Bounding an observable with 2-RDM conditions: 7 electrons in 6 orbitals of the radical [CH2]OC=C with its O–C3 bond stretched to 1.80 Å

The radical C₃H₅O (SMILES [CH2]OC=C, with its heavy atoms numbered from the left), with its O–C3 bond stretched from 1.34 to 1.80 Å. Bond lengths in Å: C1–H5 1.07. We keep 7 electrons in 6 atom-centred combinations of ROHF/6-31G orbitals of the doublet, and freeze the other 24. They are 1 = sp(C1→H5), 2 = s(H5), 3 = sp(O→C3), 4 = sp(C3→O), 5 = p(O), 6 = p(C1).

H = Σ h_pq E_pq + ½ Σ (pq|rs)(E_pq E_rs − δ_qr E_ps), where E_pq = a_p†a_q + b_p†b_q, and a and b annihilate up and down electrons. Our bounds are for this finite model, defined by these rounded integrals, with h_pq = h_qp, (pq|rs) = (qp|rs) = (rs|pq) and all others zero. All energies are in millihartree.
h11 = −2793, h22 = −2131, h33 = −3447, h44 = −2033, h55 = −3248, h66 = −2541, h12 = −420, h13 = 97, h14 = −4, h23 = −22, h24 = −29, h34 = −225, h56 = −124
(11|11) = 821, (11|22) = 504, (11|33) = 321, (11|44) = 198, (11|55) = 327, (11|66) = 593, (22|22) = 820, (22|33) = 231, (22|44) = 153, (22|55) = 238, (22|66) = 373, (33|33) = 903, (33|44) = 413, (33|55) = 732, (33|66) = 316, (44|44) = 701, (44|55) = 343, (44|66) = 206, (55|55) = 776, (55|66) = 326, (66|66) = 572
(12|12) = 13, (13|13) = 3, (15|15) = 1, (16|16) = 70, (23|23) = 1, (26|26) = 5, (34|34) = 11, (35|35) = 59, (36|36) = 1, (45|45) = 4, (56|56) = 3
(11|12) = 5, (11|13) = 6, (11|14) = 9, (11|23) = −3, (11|24) = −1, (11|34) = −1, (11|56) = 1, (22|12) = 22, (22|13) = 2, (22|14) = 5, (22|23) = −5, (22|24) = −6, (22|34) = −2, (22|56) = −1, (33|12) = −7, (33|13) = 7, (33|14) = −7, (33|23) = 2, (33|24) = 2, (33|34) = −8, (33|56) = −2, (44|12) = −5, (44|14) = −4, (44|23) = 5, (44|24) = −4, (44|34) = 4, (44|56) = −1, (55|12) = −6, (55|13) = 4, (55|14) = −5, (55|24) = 2, (55|34) = −14, (66|12) = −8, (66|13) = 1, (66|14) = 5, (66|23) = −2, (66|34) = 1, (66|56) = 4
(12|34) = −1, (12|56) = −1, (13|34) = −1, (13|56) = −2, (15|16) = −2, (15|35) = −1, (15|45) = −1, (16|26) = 5, (16|35) = 1, (16|36) = −2, (16|45) = 1, (16|46) = 3, (23|34) = 1, (24|34) = 1, (25|35) = 2, (25|45) = 1, (26|35) = 1, (26|45) = 1, (35|36) = −2, (35|45) = 3

We want two-sided bounds on A = n2, the number of electrons in s(H5), in the lowest doublet. Which conditions matter for it? The variational 2-RDM (two-electron reduced density matrix) lower bound, or bootstrap, is a semidefinite program. Its unknowns are the one- and two-body moments (expectation values), and it minimizes ⟨H⟩ under conditions that the true state meets. The moments that it finds, the minimizer, need not be those of any state. They can be taken real, and averaged over spin rotations and the changes of orbitals' signs that leave H unchanged. For an open shell, averaging over rotations makes the program smaller but the bound weaker. We start with the sum rules ⟨N⟩ = 7, ⟨E_pq N⟩ = 7⟨E_pq⟩ and ⟨S²⟩ = ¾, and with ⟨O†O⟩ ≥ 0 for every O that removes two electrons (the P condition), adds two (Q) or moves one (G). To bound A, we minimize ⟨A⟩ or ⟨−A⟩ instead, with the ceiling ⟨H⟩ ≤ −12735.50, which is just above the energy of the trial state. At each step we try further conditions, going on to larger ones, up to a limit, if none gains much. We shortlist them by their results, and from that list keep the cheapest that narrows the range at least three quarters as much as the best. Tables also give the gain in the energy bound.

For orbital 1, say, α1 = a1†a1, β1 = b1†b1, α1′ = 1 − α1, n1 = E11, m1 = 2 − n1, q1 = n1 − 1, S1 is its spin, and s1 projects on single occupation. A configuration lists the number of electrons in each orbital. We compare with a trial state, here the lowest doublet eigenvector, at −12735.510. Its main configurations, with their weights rounded down, are 111121 29.0%, 112021 17.1%, 201121 14.1%, 202021 7.7%, 021121 7.1%, 022021 4.6%. Numbers are computed in floating point unless they are called proved. Proved bounds are rounded outwards. Unproved energies and gains can be off by 1 in their last digit, as we round them so that they add up. Working uses the printed numbers, an expectation value given without working uses the unrounded moments, and a 0 may be a small number rounded.

The trial state has ⟨A⟩ = 0.8799. Adding λA to H, made Hermitian, would change its energy by λ⟨A⟩ − ½χλ² to second order, with χ = 0.793 per hartree. So actual states with a small extra energy g can shift ⟨A⟩ by about √(2χg). P, Q and G bound the energy by −12740.360, which is g = 4.860 below the ceiling, and that suggests a range of ±0.0878. Diagonalizing H + λA for all λ shows that actual doublet states within that g shift it by −0.0875 and +0.0881 at most.

Step 1. The range is 0.7949 to 0.9701, a width of 0.1752. We always look at the end that is further from the trial state's value. Here that is the upper end, the minimizer of ⟨−A⟩. We show a few of the moments, rounded, in units of 10⁻⁴. We mostly pick ones that differ a lot from the trial state's, or that A or a test below depends on.
moment | meaning | trial state | minimizer
n2 | electrons in s(H5) | 8799 | 9701
q1 | excess electrons in sp(C1→H5) | 1190 | 331
q2 | excess electrons in s(H5) | −1201 | −299
q1q6 | excess electrons in sp(C1→H5) times excess electrons in p(C1) | 66 | −154
S1·S6 | spin correlation of sp(C1→H5) and p(C1) | 273 | 421
E31 | an electron from sp(C1→H5) to sp(O→C3) | −1574 | −1679
E65 | an electron from p(O) to p(C1) | 3239 | 3384
Against the trial state, the minimizer changes the terms of H that move no electrons by +4.37. Among the others, it saves most on moving an electron from p(O) to p(C1) (−3.82), then an electron from sp(C1→H5) to sp(O→C3) (−2.49).

In the first two steps we search separately for broken equations ⟨[H, E_pq]⟩ = 0, and may reserve a numbered test for one of them, even if other kinds of test promise more. To find the other numbered tests, we scan thousands of simple inequalities at the minimizer, and pick a few that it breaks, favouring short ones with a large estimated gain. For contrast, we sometimes add one that it meets.

(1) An eigenstate's energy doesn't change to first order when s(H5) is rotated into sp(C1→H5), so ⟨[H, E12]⟩ = 0. We write out the commutator's largest terms, with the moments as plain numbers, and add the others last.
⟨[H, E12]⟩ = ⟨161 E21 − 291 E21m1 − 290 E21n2 + 65 E61E26 + 220 E21q6 + 90 E21q3 + 34 S1·S2 + …⟩ = 161(0.9638) − 291(0.4629) − 290(0.4639) + 65(−0.5436) + 220(0.1332) + 90(0.2976) + 34(−0.4312) + 1.57 ≈ −106.4, which is impossible.

(2) An orbital that is empty or doubly occupied acts as a spin ½ (Anderson's pseudospin), which adding a pair flips. W = ¼[(n1 − 1)(n2 − 1) + (E12² + E21²)] is a product of the pseudospins of sp(C1→H5) and s(H5). It is ¼ or −¾ if neither is singly occupied, and otherwise 0. So W ≤ ¼(1 − s2).
⟨¼(1 − s2) − W⟩ = ⟨¼ − ¼ s2 − ¼ q1q2 − ½ E21²⟩ = 2500 − ¼(5934) − ¼(−3952) − ½(3930) = 39.5, so it holds. The trial state gives 121.

Erdahl's T1 condition is ⟨O†O + OO†⟩ ≥ 0 for any sum O of products of three annihilators. The three-body terms cancel.
(3) This tests the amplitude for moving an electron from s(H5) to sp(O→C3) with the T1 operators u = a1a2b6, v = a1a3b6 and w = a1b2a6, writing (u,v) for ⟨u†v + vu†⟩.
(u,u) = ⟨α1α2β6 + α1′α2′β6′⟩ = ⟨1 − α1 − α2 − β6 + α1α2 + α1β6 + α2β6⟩ = 49
(v,v) = ⟨α1α3β6 + α1′α3′β6′⟩ = ⟨1 − α1 − α3 − β6 + α1α3 + α1β6 + α3β6⟩ = 2344
(w,w) = ⟨α1β2α6 + α1′β2′α6′⟩ = ⟨1 − α1 − β2 − α6 + α1β2 + α1α6 + β2α6⟩ = 3205
(u,v) = ⟨−a3†a2 + a3†a2α1 + a3†a2β6⟩ = 319
(u,w) = ⟨−a2†b6†b2a6⟩ = −271
(v,w) = ⟨−a3†b6†b2a6⟩ = 103
For O = 20u − 3v + 2w, (O,O) = 400(49) + 9(2344) + 4(3205) − 120(319) + 80(−271) − 12(103) = −7680, which is impossible. The trial state gives 4340.

T2 is like T1, but for products of a creator followed by two annihilators. Three sets in braces give the orbitals for each of O's three factors. The Brillouin conditions are ⟨[H, E_pq]⟩ = 0, which holds in any eigenstate.
A condition's cost is its number of Lagrange multipliers: one for an equation or inequality, and r(r + 1)/2 for each spin block with r rows, which makes 2034 for P, Q and G.
condition | cost | energy gain | least ⟨A⟩ | greatest ⟨A⟩ | width
(1) alone | 1 | 0.000 | 0.8622 | 0.9024 | 0.0402
(3) with any coefficients | 6 | 0.337 | 0.7966 | 0.9660 | 0.1694
Brillouin conditions | 15 | 0.000 | 0.8732 | 0.8929 | 0.0197
(2) for every choice of orbitals | 30 | 0.000 | 0.7949 | 0.9701 | 0.1752
T2 on {6}†{1,2}{1,3} | 34 | 0.511 | 0.7989 | 0.9648 | 0.1659
The Brillouin conditions close 0% of the energy gap, but 89% of the range. We keep (1) alone.

Step 2. We look at the upper end, the minimizer of ⟨−A⟩.
moment | meaning | trial state | minimizer
n2 | electrons in s(H5) | 8799 | 9024
S1·S6 | spin correlation of sp(C1→H5) and p(C1) | 273 | 479
E41 | an electron from sp(C1→H5) to sp(C3→O) | 367 | −87
E65 | an electron from p(O) to p(C1) | 3239 | 3579
E32m2 | an electron from s(H5) to sp(O→C3), times holes in s(H5) | 151 | 476

(4) An eigenstate's energy doesn't change to first order when s(H5) is rotated into sp(C3→O), so ⟨[H, E42]⟩ = 0.
⟨[H, E42]⟩ = ⟨−654 E42 + 667 E42m2 + 34 E43 + 548 E42n4 − 254 E32 + 30.5 q4 − 10 E21 + …⟩ = −654(0.1622) + 667(0.0876) + 34(0.8806) + 548(0.045) − 254(0.0909) + 30.5(−0.3317) − 10(0.9504) + (−15.81) ≈ −51.57, which is impossible.

(5) This tests the amplitude for moving an electron from s(H5) to sp(O→C3) with the T2 operators u = b2†a1a2, v = b2†a1a3 and w = b6†a1a6.
(u,u) = ⟨α1α2β2′ + α1′α2′β2⟩ = ⟨β2 + α1α2 − α1β2 − α2β2⟩ = 114
(v,v) = ⟨α1β2′α3 + α1′β2α3′⟩ = ⟨β2 − α1β2 + α1α3 − β2α3⟩ = 2053
(w,w) = ⟨α1α6β6′ + α1′α6′β6⟩ = ⟨β6 + α1α6 − α1β6 − α6β6⟩ = 4530
(u,v) = ⟨a3†a2α1 − a3†a2β2⟩ = 472
(u,w) = ⟨−a2†b6†b2a6⟩ = −298
(v,w) = ⟨−a3†b6†b2a6⟩ = 140
For O = 17u − 4v + w, (O,O) = 289(114) + 16(2053) + 4530 − 136(472) + 34(−298) − 8(140) = −5120, which is impossible. The trial state gives 6437.

(6) W = 5 S1·S2 − 3 S1·S6 vanishes unless sp(C1→H5) has an unpaired electron. If only orbital 2 has one too, W ≥ −15/4, and if only 6 has, W ≥ −¾. If both have, W is ½ in the quartet and −4 or 3 in the doublets. So W ≥ −4 s1.
⟨4 s1 + 5 S1·S2 − 3 S1·S6⟩ = 4(5895) + 5(−4301) − 3(479) = 638, so it holds. The trial state gives 1185.

T2′ extends T2 by letting each of its two squares add its own single annihilators, on any of the same orbitals, to O. Braces limit O to some orbitals.
To search for good orbitals for a type of condition, we estimate the gains of many choices for the end that we look at, solve with up to three of the most promising, and list the best for that end. Other candidates may just take the orbitals of a numbered test. In all we solve with 13 conditions, and list 7.
condition | cost | energy gain | least ⟨A⟩ | greatest ⟨A⟩ | width
(4) alone | 1 | 0.000 | 0.8707 | 0.8952 | 0.0245
(5) alone | 1 | 0.125 | 0.8622 | 0.9016 | 0.0394
Brillouin conditions | 15 | 0.000 | 0.8732 | 0.8929 | 0.0197
T1 on {1,2,3} | 37 | 0.291 | 0.8627 | 0.9019 | 0.0392
T2 on {1,2} | 39 | 0.000 | 0.8622 | 0.9024 | 0.0402
T2′ on {1,2} | 81 | 0.000 | 0.8622 | 0.9024 | 0.0402
T2 on {2,6}†{1}{2,3,6} | 99 | 0.424 | 0.8622 | 0.9001 | 0.0379
We keep (4) alone.

Step 3. We look at the upper end, the minimizer of ⟨−A⟩.
moment | meaning | trial state | minimizer
m5 | holes in p(O) | 1231 | 1805
n2 | electrons in s(H5) | 8799 | 8952
S1·S2 | spin correlation of sp(C1→H5) and s(H5) | −4199 | −4351
S1·S6 | spin correlation of sp(C1→H5) and p(C1) | 273 | 520
E65 | an electron from p(O) to p(C1) | 3239 | 3720

(7) This tests the amplitude for moving an electron from sp(C1→H5) to sp(C3→O) with the T1 operators u = a1a2b6, v = b1a2a6 and w = a2a4b6.
(u,u) = ⟨α1α2β6 + α1′α2′β6′⟩ = ⟨1 − α1 − α2 − β6 + α1α2 + α1β6 + α2β6⟩ = 58
(v,v) = ⟨β1α2α6 + β1′α2′α6′⟩ = ⟨1 − β1 − α2 − α6 + β1α2 + β1α6 + α2α6⟩ = 2617
(w,w) = ⟨α2α4β6 + α2′α4′β6′⟩ = ⟨1 − α2 − α4 − β6 + α2α4 + α2β6 + α4β6⟩ = 2481
(u,v) = ⟨−a1†b6†b1a6⟩ = 347
(u,w) = ⟨a4†a1 − a4†a1α2 − a4†a1β6⟩ = 331
(v,w) = ⟨a4†b6†b1a6⟩ = −6
For O = 8u − v − w, (O,O) = 64(58) + 2617 + 2481 − 16(347) − 16(331) + 2(−6) = −2050, which is impossible. The trial state gives 1147.

Doublet or quartet limits O to that spin. We can ask that a few orbitals have a positive reduced density matrix, with only the electron numbers and spins that the other orbitals can complete. Its higher moments are new unknowns, shared with any other condition on those orbitals.
We solve with 21 conditions, and list 10.
condition | cost | energy gain | least ⟨A⟩ | greatest ⟨A⟩ | width
T1 on {2}{6}{1,4} | 13 | 0.538 | 0.8707 | 0.8945 | 0.0238
Brillouin conditions | 15 | 0.000 | 0.8732 | 0.8929 | 0.0197
T1 on {6}{1,2}{1,2,4,6} | 61 | 0.758 | 0.8708 | 0.8941 | 0.0233
density matrix of {1,3,4} | 104 | 0.447 | 0.8711 | 0.8944 | 0.0233
T2 on {1,2,4}†{6}{1,2,3} | 216 | 1.151 | 0.8708 | 0.8932 | 0.0224
T1 on {1,2,4,6} | 220 | 1.046 | 0.8710 | 0.8931 | 0.0221
T1 on {1,2,3,6} | 220 | 1.743 | 0.8716 | 0.8922 | 0.0206
doublet T2 on {5,6}†{1,4}{1,2,3} | 253 | 1.038 | 0.8712 | 0.8935 | 0.0223
density matrices of {1,2,3}, {1,2,6} and {1,3,4} | 312 | 1.999 | 0.8723 | 0.8910 | 0.0187
T2 on {5,6}†{1,2}{1,2,3,4} | 355 | 1.118 | 0.8712 | 0.8933 | 0.0221
We keep the Brillouin conditions.

Step 4. We look at the upper end, the minimizer of ⟨−A⟩.
moment | meaning | trial state | minimizer
n2 | electrons in s(H5) | 8799 | 8929
S1·S2 | spin correlation of sp(C1→H5) and s(H5) | −4199 | −4372
S1·S6 | spin correlation of sp(C1→H5) and p(C1) | 273 | 561
S2·S6 | spin correlation of s(H5) and p(C1) | −295 | −564
E65 | an electron from p(O) to p(C1) | 3239 | 3383

(8) This tests the amplitude for moving two electrons from sp(C1→H5) and s(H5) to sp(O→C3) and sp(C3→O) with the T1 operators u = a1a2b6, v = a3a4b6 and w = b1a2a6.
(u,u) = ⟨α1α2β6 + α1′α2′β6′⟩ = ⟨1 − α1 − α2 − β6 + α1α2 + α1β6 + α2β6⟩ = 62
(v,v) = ⟨α3α4β6 + α3′α4′β6′⟩ = ⟨1 − α3 − α4 − β6 + α3α4 + α3β6 + α4β6⟩ = 103
(w,w) = ⟨β1α2α6 + β1′α2′α6′⟩ = ⟨1 − β1 − α2 − α6 + β1α2 + β1α6 + α2α6⟩ = 2601
(u,v) = ⟨a3†a4†a2a1⟩ = −70
(u,w) = ⟨−a1†b6†b1a6⟩ = 374
(v,w) = 0
For O = 7u + 4v − w, (O,O) = 49(62) + 16(103) + 2601 + 56(−70) − 14(374) − 8(0) = −1869, which is impossible. The trial state gives 1446.

(9) This tests the amplitude for moving an electron from s(H5) to sp(C3→O) with the T2 operators u = b5†a1a2, v = b5†a1a4 and w = b2†a2a6.
(u,u) = ⟨α1α2β5′ + α1′α2′β5⟩ = ⟨1 − α1 − α2 − β5′ + α1α2 + α1β5′ + α2β5′⟩ = 39
(v,v) = ⟨α1α4β5′ + α1′α4′β5⟩ = ⟨1 − α1 − α4 − β5′ + α1α4 + α1β5′ + α4β5′⟩ = 2717
(w,w) = ⟨α2β2′α6 + α2′β2α6′⟩ = ⟨β2 − α2β2 + α2α6 − β2α6⟩ = 2648
(u,v) = ⟨−a4†a2 + a4†a2α1 + a4†a2β5′⟩ = −393
(u,w) = ⟨a1†b2†b5a6⟩ = 104
(v,w) = 0
For O = 20u + 3v − w, (O,O) = 400(39) + 9(2717) + 2648 + 120(−393) − 40(104) − 6(0) = −8619, which is impossible. The trial state gives 10517.

We solve with 23 conditions, and list 10. From a long list like this one we also drop some at random, but never the best of all for that end.
condition | cost | energy gain | least ⟨A⟩ | greatest ⟨A⟩ | width
(8) alone | 1 | 0.224 | 0.8732 | 0.8925 | 0.0193
(9) with any coefficients | 6 | 0.020 | 0.8732 | 0.8927 | 0.0195
(8) with any coefficients | 6 | 0.405 | 0.8732 | 0.8924 | 0.0192
quartet T2 on {1,3,4} | 45 | 0.023 | 0.8732 | 0.8928 | 0.0196
T2 on {1,2,4}†{6}{1,2} | 99 | 0.113 | 0.8732 | 0.8924 | 0.0192
density matrix of {1,2,3} | 104 | 0.725 | 0.8736 | 0.8921 | 0.0185
doublet T1 on {1,2}{1,6}{2,4,6} | 120 | 0.555 | 0.8733 | 0.8914 | 0.0181
doublet T1 on {1,2}{1,2,6}{2,3,4,6} | 300 | 1.198 | 0.8736 | 0.8910 | 0.0174
quartet T2 on {1,2,3,4}†{1,2,3,4}{2,3,4,5} | 820 | 0.788 | 0.8735 | 0.8918 | 0.0183
T1 on {1,2,3,4,6} | 875 | 2.603 | 0.8749 | 0.8879 | 0.0130
We keep T1 on {1,2,3,4,6}.

Step 5. We look at the upper end, the minimizer of ⟨−A⟩. The unit is now 10⁻⁵.
moment | meaning | trial state | minimizer
n2 | electrons in s(H5) | 87991 | 88795
S1·S2 | spin correlation of sp(C1→H5) and s(H5) | −41989 | −43092
S1·S6 | spin correlation of sp(C1→H5) and p(C1) | 2729 | 4160
S2·S6 | spin correlation of s(H5) and p(C1) | −2954 | −4588
E65 | an electron from p(O) to p(C1) | 32392 | 33603

(10) This tests the amplitude for moving an electron from s(H5) to sp(O→C3) with the T1 operators u = a1a2a6, v = a1a3a6 and w = a2a4a5.
(u,u) = ⟨α1α2α6 + α1′α2′α6′⟩ = ⟨1 − α1 − α2 − α6 + α1α2 + α1α6 + α2α6⟩ = 568
(v,v) = ⟨α1α3α6 + α1′α3′α6′⟩ = ⟨1 − α1 − α3 − α6 + α1α3 + α1α6 + α3α6⟩ = 27838
(w,w) = ⟨α2α4α5 + α2′α4′α5′⟩ = ⟨α5′ + α2α4 − α2α5′ − α4α5′⟩ = 15604
(u,v) = ⟨−a3†a2 + a3†a2α1 + a3†a2α6⟩ = 3873
(u,w) = ⟨−a1†a6†a5a4⟩ = −934
(v,w) = 0
For O = 20u − 3v + w, (O,O) = 400(568) + 9(27838) + 15604 − 120(3873) + 40(−934) − 6(0) = −8774, which is impossible. The trial state gives 22008.

We solve with 28 conditions, and list 10.
condition | cost | energy gain | least ⟨A⟩ | greatest ⟨A⟩ | width
(10) with any coefficients | 6 | 0.001 | 0.8749 | 0.8878 | 0.0129
quartet T2 on {1,2,3,6} | 300 | 0.016 | 0.8750 | 0.8875 | 0.0125
T1 on {1,4}{5,6}{2,3,4} | 308 | 0.376 | 0.8754 | 0.8869 | 0.0115
density matrix of {1,2,3,6} | 846 | 1.104 | 0.8766 | 0.8849 | 0.0083
T1 on {1,3,4,5,6} | 875 | 0.380 | 0.8754 | 0.8869 | 0.0115
quartet T2 on {1,2,3}†{1,3,4,5,6}{2,3,4,5,6} | 1035 | 0.188 | 0.8752 | 0.8871 | 0.0119
T1 on {5,6}{1,2,4,6}{1,2,3,4,6} | 1082 | 0.578 | 0.8758 | 0.8866 | 0.0108
quartet T2 on {1,2,3,5,6} | 1275 | 0.211 | 0.8752 | 0.8870 | 0.0118
all of T1 | 2695 | 0.911 | 0.8761 | 0.8854 | 0.0093
T2 on {1,3,4,5,6}†{5,6}{1,3,4,5,6} | 3870 | 0.509 | 0.8754 | 0.8868 | 0.0114
We keep the density matrix of {1,2,3,6}.

Step 6. We look at the upper end, the minimizer of ⟨−A⟩. The unit is now 10⁻⁴.
moment | meaning | trial state | minimizer
n2 | electrons in s(H5) | 8799 | 8849
S3·S6 | spin correlation of sp(O→C3) and p(C1) | 32 | 111
S4·S6 | spin correlation of sp(C3→O) and p(C1) | −32 | −101
E65 | an electron from p(O) to p(C1) | 3239 | 3330
E35² | a pair from p(O) to sp(O→C3) | −62 | −131

Three-positivity is ⟨O†O⟩ ≥ 0 for every O with terms of degree one and three, with the three-body moments as new unknowns.
We solve with 23 conditions, and list 10.
condition | cost | energy gain | least ⟨A⟩ | greatest ⟨A⟩ | width
quartet T2 on {3,5,6} | 45 | 0.002 | 0.8766 | 0.8849 | 0.0083
T2′ on {3,5,6} | 606 | 0.127 | 0.8766 | 0.8844 | 0.0078
T2 on {3,5,6}†{5,6}{3,4,5,6} | 786 | 0.067 | 0.8766 | 0.8846 | 0.0080
quartet T2 on {1,3,5,6}†{2,4,5,6}{3,4,5,6} | 820 | 0.102 | 0.8767 | 0.8845 | 0.0078
density matrix of {2,3,5,6} | 846 | 0.548 | 0.8774 | 0.8829 | 0.0055
T1 on {1,3,4,5,6} | 875 | 0.258 | 0.8769 | 0.8841 | 0.0072
three-positivity on {3,5,6} | 1094 | 0.301 | 0.8768 | 0.8838 | 0.0070
T2 on {2,3,5,6}†{3,4,5,6}{3,4,5,6} | 2380 | 0.084 | 0.8766 | 0.8845 | 0.0079
all of T1 | 2695 | 0.379 | 0.8770 | 0.8835 | 0.0065
T2′ on {3,4,5,6}†{3,4,5}{2,4,5,6} | 4761 | 0.438 | 0.8771 | 0.8833 | 0.0062
We keep the density matrix of {2,3,5,6}.

For comparison, we add whole conditions to P, Q and G in place of ours.
condition | cost | energy gap | width | width with the Brillouin conditions too
all of T1 | 2695 | 1.336 | 0.0925 | 0.0092
all of T2′ | 30201 | 0.082 | 0.0242 | 0.0020

For the member of the multiplet with Sz = S, which S₊ annihilates, instead of the average over rotations, P, Q and G alone would cost 5772 and leave an energy gap of 2.123.

For the conditions that we kept, the Lagrange multipliers write A and −A as constants plus terms with nonnegative expectation values (sum-of-squares certificates, too long to print). Rounding them and the trial state, checking in exact arithmetic and rounding the result outwards proves 0.8773 ≤ ⟨A⟩ ≤ 0.8830.